Exactly solvable pieces for the mixed-spin (1/2, 3/2) Heisenberg model on the pendant-spin Cairo pentagonal lattice, J = (1, 1, 1, 1)

Spins 1/2 (A and C sites) and 3/2 (B and D sites) sit on the infinite Cairo pentagonal lattice with one extra site hanging from every site. Its 2D cell has twelve sites (A1, A2, B1 to B4, C1, C2, D1 to D4), and B3(1,0) is B3 shifted by (1,0) cells. Each cell's 16 bonds form four symmetry classes:
class 1, J₁ = 1: A1–B1, A1–B2, A1–B3(1,0), A1–B4, A2–B1(0,1), A2–B2(−1,1), A2–B3, A2–B4 (making a connected net)
class 2, J₂ = 1: B1–B3, B2–B4(0,−1) (making dimers)
class 3, J₃ = 1: A1–C1, A2–C2 (to the pendant sites, making dimers)
class 4, J₄ = 1: B1–D3, B2–D4, B3–D1, B4–D2 (to the pendant sites, making dimers)
H = Σ J Sᵢ·Sⱼ counts each bond once, with ħ = 1. Bound the ground-state energy per site, e.

Decimal bounds are rounded outwards (lower ones down, upper ones up). Gaps and percentages come from the printed numbers.

Let cₖ be the mean of ⟨S·S⟩ over class k. The classes have 2/3, 1/6, 1/6 and 1/3 bonds per site, so e = (2/3)c₁ + (1/6)c₂ + (1/6)c₃ + (1/3)c₄. An operator inequality on a small piece, averaged over its symmetry copies, constrains c₁, c₂, c₃ and c₄ in any state. Minimizing e under such constraints gives a lower bound. A piece's sites are numbered as listed, and a sum of spins shares its letter with its quantum number.

Single bonds allow −5/4 ≤ c₁ ≤ 3/4 for spins 1/2 and 3/2, −15/4 ≤ c₂, c₄ ≤ 9/4 for spins 3/2 and 3/2 and −3/4 ≤ c₃ ≤ 1/4 for spins 1/2 and 1/2, so e ≥ −17/6, with the optimum c = (−5/4, −15/4, −3/4, −15/4).

Stars.
(a) On the two-arm star {B1, B3, D3}, K = S₂+S₃ and T = S₁+K give S₁·K = (1/2)T(T+1) − (1/2)K(K+1) − 15/8, with minimum −6 at (K, T) = (3, 3/2) (next −9/2 at (2, 1/2), then −7/2 at (3, 5/2)). Its bonds 1–2 (class 2) and 1–3 (class 4) give c₂ + c₄ ≥ −6, which the last optimum's −15/2 violates.
(b) On the three-arm star {A1, C1, B1, B2}, K = S₂+S₃+S₄ and T = S₁+K give S₁·K = (1/2)T(T+1) − (1/2)K(K+1) − 3/8, with minimum −9/4 at (K, T) = (7/2, 3) (next −7/4 at (5/2, 2), then −5/4 at (3/2, 1)). Its bonds 1–3, 1–4 (class 1) and 1–2 (class 3) give 2c₁ + c₃ ≥ −9/4, which the last optimum's −13/4 violates.
(c) On the three-arm star {B1, A1, A2(0,−1), D3}, K = S₂+S₃+S₄ and T = S₁+K give S₁·K = (1/2)T(T+1) − (1/2)K(K+1) − 15/8, with minimum −21/4 at (K, T) = (5/2, 1) (next −15/4 at (3/2, 0), then −13/4 at (5/2, 2)). Its bonds 1–2, 1–3 (class 1) and 1–4 (class 4) give 2c₁ + c₄ ≥ −21/4, which the last optimum's −25/4 violates.
By (a), (b) and (c), e = (1/6)(c₂ + c₄) + (1/6)(2c₁ + c₃) + (1/6)(2c₁ + c₄) ≥ −1 − 3/8 − 7/8 = −9/4, now at c = (−3/4, −9/4, −3/4, −15/4).

Trial states give upper bounds.
Point the spins in a plane, with A1 at 0°, A2 at 90°, B1 at 135°, B2 at 225°, B3 at 315°, B4 at 225°, C1 at 180°, C2 at 270°, D1 at 135°, D2 at 45°, D3 at 315°, D4 at 45°, and turn them by 180° and 180° per cell along the two axes. Then c₁ = (3/4)cos 135°, c₂ = (9/4)cos 180°, c₃ = (1/4)cos 180° and c₄ = (9/4)cos 180°, so e ≤ −1.5202.
Put B2, B3, B4, C1, C2 and D3 down and A1, A2, B1, D1, D2 and D4 up, reversing with each step along the second axis. Then 6 of 8, 2 of 2, 2 of 2 and 4 of 4 bonds are antiparallel, so c = (−3/8, −9/4, −1/4, −9/4) and e ≤ −17/12 < −1.4166.
On each antiparallel bond, with i up and j down, now apply exp(−2iθ SˣᵢSʸⱼ), and write s = sin θ, u = cos θ. These gates commute, and a partner of spin S shortens a site's mean spin by u^(2S). Summing 2S over a site's partners gives m = 10 (A1, A2), 7 (B1, B2), 8 (B3, B4), 1 (C1, C2) and 3 (D1, D2, D3, D4). With g = uᵐ⁻¹, a gated bond's ⟨S·S⟩ is multiplied by gᵢgⱼ + s(gᵢ + gⱼ), and any other's by u^(2S) for each partner that its ends don't share:
  c₁ = −(3/16)u¹⁵ − (3/8)u¹⁶ + (3/16)u¹⁷ − (3/16)su⁶ − (3/8)su⁷ − (9/16)su⁹
  c₂ = −(9/4)u¹³ − (9/4)su⁶ − (9/4)su⁷
  c₃ = −(1/4)u⁹ − (1/4)s − (1/4)su⁹
  c₄ = −(9/8)u⁸ − (9/8)u⁹ − (9/4)su² − (9/8)su⁶ − (9/8)su⁷
At s = 0.18, c ≈ (−0.4709, −2.5442, −0.2994, −2.7119) and e ≤ −1.6918.
Or isolate the bonds {A1, C1} and {A2, C2} and the bonds {B1, D3}, {B2, D4}, {B3, D1} and {B4, D2}, repeated in every cell. Rotation-averaged ground states make all other bonds vanish. So e ≤ (−2 × 3/4 − 4 × 15/4)/12 = −11/8 = −1.375.

Each row keeps the pieces above it, except in the last column. Gaps run from the exact fractions above to the −1.6918 of the gated state, relative to its magnitude.
pieces added | inequalities kept for these pieces (the strongest for each left side) | e ≥ | gap | e ≥ from these and single bonds
single bonds | 8 | −2.8334 | 67% | −2.8334
stars | 12 | −2.2500 | 33% | −2.2500
Of the inequalities kept in all rows together, nine aren't printed above, as no bound in the table needs them.

So −2.2500 ≤ e ≤ −1.6918. The gated state leaves slack 0.7439 in (a), 1.0088 in (b) and 1.5963 in (c). Multiplied by 1/6, 1/6 and 1/6, that is 22%, 30% and 48% of the gap of 0.5582. With e ≤ −1.6918, the inequalities above force c₁ ≤ 0.088; c₂ ≤ 1.100; c₄ ≤ −0.825.